The lowest energy per electron in the attractive Hubbard model on the two-leg ladder

Spin-½ electrons move on an infinite one-dimensional lattice with sites A and B in each cell. Each cell's bonds, with the far end's cell offset in brackets, are of two types:
  α (legs): A–A(1), B–B(1), with t = 1
  β (rungs): A–B, with t = 2
Each site has three bonds.

  H = −Σ_bonds t T_ij + Σ_sites U d_i,

with T_ij = Σ_σ (c†_iσ c_jσ + h.c.), n_i = n_i↑ + n_i↓ and d_i = n_i↑ n_i↓. Here U = −3. What is the least x = x_c for which H + xN ≥ 0 at every electron number N? Then −x_c is the infimum of the energy per electron.

Bounds are rounded outwards (lower ones down, upper ones up), and Lanczos's values of Δ up. Percentages come from the printed bounds.

A lower bound on x_c. A pair of energy Δ shows that x_c ≥ −Δ/2. At wave number k the one-electron levels solve ε² + (4 cos k)ε − 2 + 2 cos 2k = 0. Apply c†_A↑ c†_A↓ + c†_B↑ c†_B↓, summed over the cells R with phase exp(ikR) at k = 0, to the empty lattice. Lanczos's recursion from this state has the diagonal elements −3, 0, 0, 0, 0 and squared couplings 24, 68/3, 644/51, 50892/2737. Two vectors give Δ = −1.5 − √(2.25 + 24) ≤ −6.6234, and further ones −7.8441, −8.1279 and −8.2538.
A larger basis has every configuration, up to translation, that H reaches in a few steps from a pair within one site. With 96 of them, the lowest Δ is about −8.354 at k = 0, −8.230 at π/6, −7.871 at π/3, −7.320 at π/2, −6.658 at 2π/3, −6.046 at 5π/6 and −5.772 at π. At k = 0 the proved bounds are:
steps | configurations | x_c is at least
1 | 8 | 3.3117
2 | 16 | 3.9632
3 | 24 | 4.1088
4 | 32 | 4.1519
6 | 48 | 4.1730
9 | 72 | 4.1769
12 | 96 | 4.1771
One electron at k = 0 has energy at most −4.0000, so x_c ≥ 4, which is no better.

An upper bound. Spread the terms of one cell of H + xN over equivalent places in a cluster operator h, or in several (I, II, …). The whole is then a positive sum of symmetric copies of these, so if the empty state is lowest in each, it is an exact ground state. The table has the least x for which this was proved, with each type of term's total shared equally and with the shares optimized. In equal sharing, each of several clusters counts once for every symmetric copy that it has per cell. All sites are equivalent. Sites are named by position, so B1 is site B of cell 1.
row | sites | bonds | equal weights | optimized | excess over 4.1771 | seconds
(a) | A0 B0; A0 A1 | 1β; 1α | 6.797 | 4.820 | 15% | <0.1
(b) | A0 B0 A1 | 1α 1β | 4.896 | 4.590 | 9.9% | <0.1
(c) | A0 B0 A1 B1 | 2α 2β | 4.476 | 4.476 | 7.2% | <0.1
(d) | A0 A1 B1 A2 | 2α 1β | 5.544 | 4.469 | 7.0% | <0.1
(e) | A0 B0 A1 B1 A2 | 3α 2β | 4.792 | 4.396 | 5.2% | 0.2
(f) | A0 B0 A1 B1 A2 B2 | 4α 3β | 4.503 | 4.346 | 4.0% | 0.2
(g) | A0 B0 A1 B1 A2 B2 A3 | 5α 3β | 4.742 | 4.309 | 3.2% | 1
(h) | A0 B0 A1 B1 A2 B2 A3 B3 | 6α 4β | 4.483 | 4.282 | 2.5% | 5

Row (a), with sites numbered from 1 as listed, has bonds β 12 in I and α 12 in II. At x = 4.82, take
  h on I = −2 T_12 − 3(d_1 + d_2)/2 + 4.82(n_1 + n_2)/2.
  h on II = −2 T_12 − 3(d_1 + d_2)/2 + 4.82(n_1 + n_2)/2.
With 1, 2, … electrons the lowest levels are all positive: about 0.41, 0.0003, 3.73, 6.64 on I; 0.41, 0.0003, 3.73, 6.64 on II. So x_c ≤ 4.82.

Row (b) has bonds α 13, β 12. At x = 4.59, take
  h = −2 T_13 − 2 T_12 − 4.179 d_1 − 0.911 d_2 − 0.91 d_3 + 5.179 n_1 + 2.001 n_2 + 2 n_3.
The levels are all positive: about 0.35, 0.0007, 1.72, 2.95, 8.49, 12.36. So x_c ≤ 4.59.

Row (e) has bonds α 13 24 35, β 12 34. At x = 4.4, take
  h = −1.013 T_13 − 0.696 T_24 − 0.291 T_35 − 0.799 T_12 − 1.201 T_34 − 1.431 d_1 − 1.092 d_2 − 2.186 d_3 − 1.483 d_4 + 0.192 d_5 + 2.027 n_1 + 1.632 n_2 + 2.906 n_3 + 2.125 n_4 + 0.11 n_5.
The levels are all positive: about 0.03, 0.003, 0.17, 0.47, 2.03, 2.98, 4.70, 5.79, 9.05, 11.60. So x_c ≤ 4.4. The table's 4.396 has a separate certificate, not shown, with less rounded coefficients.

Row (f) has bonds α 13 24 35 46, β 12 34 56. At x = 4.35, take
  h = −2(T_13 + T_24 + T_35 + T_46)/4 − 0.464(T_12 + T_56)/2 − 1.536 T_34 − 1.761(d_1 + d_2 + d_5 + d_6)/4 − 4.239(d_3 + d_4)/2 + 2.928(n_1 + n_2 + n_5 + n_6)/4 + 5.772(n_3 + n_4)/2.
The levels are all positive: about 0.10, 0.003, 0.42, 0.69, 1.35, 1.84, 2.57, 3.13, 4.46, 5.24, 8.85, 11.40. So x_c ≤ 4.35. The table's 4.346 has a separate certificate.

Row (h) is best, and equal weights reach only 4.476. Result: 4.1771 ≤ x_c ≤ 4.282. So no larger complex can lie more than 0.1049 per electron below the best of the trial states. The upper bound comes from row (h), by a separate certificate that is not shown.